Order of two Bloch levels at Γ in an orthorhombic lattice with space group Pmc2₁

A particle in the infinite continuum has H = −∇² + V, with

V = 0.1 C₁ + 0.1 C₂ − 0.1 C₃ − 0.1 C₄
C₁ = cos x
C₂ = sin y sin z
C₃ = sin 2z
C₄ = cos x cos y

The coordinates are the phases bᵢ·r of the cell's reciprocal basis, so ∇² = ∂x² + 1.5∂y² + 0.5∂z², with energies in units of ħ²b₁²/2m. Reciprocal vectors G = (h, j, l) have integer entries, and |G|² = h² + 1.5j² + 0.5l².

At Bloch vector k = (0, 0, 0), sector A is even under (x, y, z) → (−x, y, z) and (x, −y, z + π). Sector B is even under (x, −y, z + π), and odd under (−x, y, z). Bound their lowest levels, E_A and E_B, and Δ = E_B − E_A.

Bounds and percentage ranges are rounded outwards (lower limits down, upper ones up). Percentages and bounds on Δ come from the printed numbers.

Term by term V ≥ −(0.1×1 + 0.1×1 + 0.1×1 + 0.1×1) = −0.4, and subdividing the cell proves V ≥ v = −0.325.

Sector A has symmetrized waves of kinetic energy 0, 1, 1.5, …, of which ten are needed.

function | kinetic energy t | mean square
f₁ = 1 | 0 | 1
f₂ = cos x | 1 | 1/2
f₃ = cos y | 1.5 | 1/2
f₄ = sin y sin z | 2 | 1/4
f₅ = sin 2z | 2 | 1/2
f₆ = cos x cos y | 2.5 | 1/4
f₇ = cos x sin y sin z | 3 | 1/8
f₈ = cos x sin 2z | 3 | 1/4
f₉ = cos 2x | 4 | 1/2
f₁₀ = cos 2x cos y | 5.5 | 1/4

C₁f₁ = f₂
C₂f₁ = f₄
C₃f₁ = f₅
C₄f₁ = f₆
Vf₁ = 0.1 f₂ + 0.1 f₄ − 0.1 f₅ − 0.1 f₆
C₁f₂ = (1/2) f₁ + (1/2) f₉
C₂f₂ = f₇
C₃f₂ = f₈
C₄f₂ = (1/2) f₃ + (1/2) f₁₀
Vf₂ = 0.05 f₁ − 0.05 f₃ + 0.1 f₇ − 0.1 f₈ + 0.05 f₉ − 0.05 f₁₀

So f₁ has energy θ = 0, and squared couplings (after normalization) w₂ = 0.1²/2 = 0.005, w₄ = 0.1²/4 = 0.0025, w₅ = 0.1²/2 = 0.005 and w₆ = 0.1²/4 = 0.0025. Orthogonal to f₁ and f₂, H ≥ t + v ≥ 1.5 − 0.325 = 1.175. So E = −0.0106 is a lower bound if the Schur complement of H − E on f₁ and f₂ is nonnegative. Each other function lowers that by at most the product of its couplings over t + v − E, which leaves [[a, b], [b, c]], with
a = 0.0106 − 0.0075/1.6856 − 0.0025/2.1856 ≥ 0.005
c = 0.5053 − 0.00125/1.1856 − 0.00375/2.6856 − 0.00125/3.6856 − 0.000625/5.1856 ≥ 0.50238
b = 0.05
As a > 0 and ac ≥ b², E_A ≥ −0.0106. From above, f₁ + u f₂ has energy (0.1 u + 0.5 u²)/(1 + 0.5 u²), and u = −0.1 gives E_A ≤ −0.0049.

Sector B starts at t = 1, 2.5, 3, …, of which ten are needed.

function | t | mean square
g₁ = sin x | 1 | 1/2
g₂ = sin x sin y cos z | 3 | 1/8
g₃ = sin x sin y sin z | 3 | 1/8
g₄ = sin x sin 2z | 3 | 1/4
g₅ = sin 2x | 4 | 1/2
g₆ = sin 2x cos y | 5.5 | 1/4
g₇ = sin 2x sin 2z | 6 | 1/4
g₈ = sin x sin y cos 3z | 7 | 1/8
g₉ = sin 2x cos y sin 2z | 7.5 | 1/8
g₁₀ = sin x cos 4z | 9 | 1/4

C₁g₁ = (1/2) g₅
C₂g₁ = g₃
C₃g₁ = g₄
C₄g₁ = (1/2) g₆
Vg₁ = 0.1 g₃ − 0.1 g₄ + 0.05 g₅ − 0.05 g₆
C₁g₄ = (1/2) g₇
C₂g₄ = (1/2) g₂ − (1/2) g₈
C₃g₄ = (1/2) g₁ − (1/2) g₁₀
C₄g₄ = (1/2) g₉
Vg₄ = −0.05 g₁ + 0.05 g₂ + 0.05 g₇ − 0.05 g₈ − 0.05 g₉ + 0.05 g₁₀

Here θ = 1, and w₃ = 0.1²/4 = 0.0025, w₄ = 0.1²/2 = 0.005, w₅ = 0.05² = 0.0025 and w₆ = 0.05²/2 = 0.00125. Keeping g₁ and g₄, with E = 0.9947 below 2.5 − 0.325:
a = 0.0053 − 0.0025/1.6803 − 0.0025/2.6803 − 0.00125/4.1803 ≥ 0.00258
c = 1.00265 − 0.000625/1.6803 − 0.00125/4.6803 − 0.000625/5.6803 − 0.000625/6.1803 − 0.00125/7.6803 ≥ 1.00163
b = −0.05
As a > 0 and ac ≥ b², E_B ≥ 0.9947. From above, g₁ + u g₄ has energy (1 − 0.1 u + 1.5 u²)/(1 + 0.5 u²), and u = 0.05 gives E_B ≤ 0.9976.

So far 0.9996 ≤ Δ ≤ 1.0082, which already puts A lower. Now let P project on a sector's n functions of least kinetic energy, listed above or not. Ritz's upper bound ignores the rest. Schur's lower bound keeps the couplings to them, but lowers V to −0.325 among them. Aronszajn's lowers W = V + 0.325 ≥ 0 to WP(PWP)⁻¹PW, and also bounds the second level, which Temple's inequality needs.

sector | n | Ritz (upper) | Schur | Aronszajn | Temple | (upper − best lower)/splitting | time
A | 1 | 0.000 | −0.013 | −0.013 | −0.022 | 1.3% | 5 ms
A | 3 | −0.0049 | −0.0106 | −0.0105 | −0.0151 | 0.56% | 4 ms
A | 7 | −0.0087 | −0.0099 | −0.0099 | −0.0114 | 0.12% | 5 ms
A | 17 | −0.0097338 | −0.0097382 | −0.0097381 | −0.0097585 | 0.00043% | 6 ms
B | 1 | 1.0000 | 0.9943 | 0.9944 | 0.9904 | 0.56% | 4 ms
B | 6 | 0.9963 | 0.9950 | 0.9950 | 0.9937 | 0.13% | 4 ms
B | 14 | 0.9951429 | 0.9951403 | 0.9951403 | 0.9951318 | 0.00026% | 5 ms

Hence 1.0048741 ≤ Δ ≤ 1.0048810, and A is lower. Among all the levels at this k (uncertified), E_A is band 1.

First-order perturbation theory gives Δ = 1. Second order gives 0 − 0.005/1 − 0.0075/2 − 0.0025/2.5 ≈ −0.00975000 for A, which is provably too low, by 0.0011% to 0.0017% of |Δ|. For B it gives 1 − 0.0075/2 − 0.0025/3 − 0.00125/4.5 ≈ 0.99513889, which is provably too low, by 0.00014% to 0.00040% of |Δ|.

Against E_A ≈ −0.009738 (from a more precise calculation), at n = 7 the Ritz value, −0.008702, is 0.001036 too high and the Schur bound, −0.009887, is 0.000149 too low. The omitted part of the state has mean kinetic energy 2.52 and mean potential −0.01 (uncertified), where the bound assumes −0.325. Giving every omitted function the least of their kinetic energies, 2.5, makes the Schur bound −0.009902, which multiplies its error by 1.1. Using the floor −0.4 instead makes the Schur bound −0.009928, which multiplies its error by 1.3.